Stretching zero-point energy of GaF₂

Consider the 2 bonds of GaF₂, leaving out all other motion: 1 and 2 are Ga–F (1.771 Å, a = 1.89 Å⁻¹). With Δrᵢ a bond's extension and aᵢ its Morse parameter, let xᵢ = aᵢΔrᵢ ∈ ℝ, pᵢ = −i∂/∂xᵢ and yᵢ = 1 − exp(−xᵢ). Wilson's kinetic matrix and B3LYP/def2-TZVPP force constants, rounded and without couplings under 0.4%, give symmetric matrices g and f. In cm⁻¹, H = p·gp + y·fy, with

p·gp = 4.04(p₁² + p₂²) − 0.8p₁p₂,
y·fy = 25400(y₁² + y₂²) + 1700y₁y₂.

Bound its lowest eigenvalue E. All claims are about this model, not about experiment.

Bounds, including any figure marked "at least" or "at most", are rounded outwards (lower ones down, upper ones up); within lower bounds, ε and d·η/2 are rounded up, and the bonds' energies down. The percentages below come from the printed numbers.

Uncoupled, each bond would be a Morse oscillator with energy √(gᵢᵢfᵢᵢ) − gᵢᵢ/4, in all 2·319.327 = 638.654. Since |2gᵢⱼpᵢpⱼ| ≤ ε(gᵢᵢpᵢ² + gⱼⱼpⱼ²) for ε = |gᵢⱼ|/√(gᵢᵢgⱼⱼ), and likewise for f, paying for the cross terms leaves the shares (0.9, 0.9) of the gᵢᵢ and (0.966, 0.966) of the fᵢᵢ. So E ≥ 2·297.77 = 595.54, and with one quantum in bond 1 the next level is at least 1185.65.

Completing a square with any vector field F(x) gives p·gp ≥ div F − F·g⁻¹F. Take F = N(y − η) for a matrix N with diagonal d, so that div F = Σdᵢ(1 − yᵢ), and put η = f⁻¹d/2. What remains is a quadratic form, and

E ≥ tr N − d·η/2 whenever f − Nᵀg⁻¹N ⪰ 0.

For N = diag(309.1, 309.1) that matrix has the pivots 1520, 3.95, and E ≥ 618.2 − 1.82. The choice N = √(gf) makes the matrix vanish. Its trace is half the sum of the harmonic frequencies 618.2, 660.3, which before their rounding is at least 639.2661. It has d = (319.63, 319.63) and η = (0.00609, 0.00609), whose unrounded values give d·η/2 ≤ 1.9461. A rounded version that passes the test exactly is N = [319.63, −10.52; −10.52, 319.63], which gives 637.3140.

From above, take the product of exp(−bᵢ(1 − mᵢ)xᵢ + bᵢyᵢ), with b = (79.29, 79.29) and means ⟨y⟩ = m = (0.0061, 0.0061). Its energy is 318.38 (kinetic) + 318.39 (variances) + 1.95 (m·fm). Ritz's method multiplies it by polynomials in y. Each distance below is to the best opposite bound, 637.323251 or 637.323254, relative to the anharmonic correction 1.9461.

method | bound | distance | time
N diagonal | ≥ 616.38 | 1080% | 20 ms
N full (4 entries) | ≥ 637.3200 | 0.17% | 2 ms
degree 0 (1 function) | ≤ 638.8 | 76% | 10 ms
degree 2 (6 functions) | ≤ 637.3323 | 0.46% | 10 ms
degree 4 (15 functions) | ≤ 637.323318 | 0.0034% | 10 ms
degree 6 (28 functions) | ≤ 637.323254 | 0.00015% | 20 ms

Temple's inequality, with the variance 0.0008831 at degree 6 and the next level's bound 1185.65, gives E ≥ 637.323251. That beats the full N. So 637.323251 ≤ E ≤ 637.323254 for GaF₂, and the uncoupled value is too high by at least 1.3.

Relative to the diagonal, bonds 1 and 2 are coupled by −0.099 in g and 0.033 in f, and their y's have correlation −0.066 in the Ritz state. Ignoring it costs at most 21 from below (N diagonal) and at most 1.5 from above (a product).

Gaps and ratios use the printed bounds unless stated. Intermediate decimals and uncertified values are each rounded from full precision. The final lower bound is from Temple's inequality. The rounded N that is printed proves less.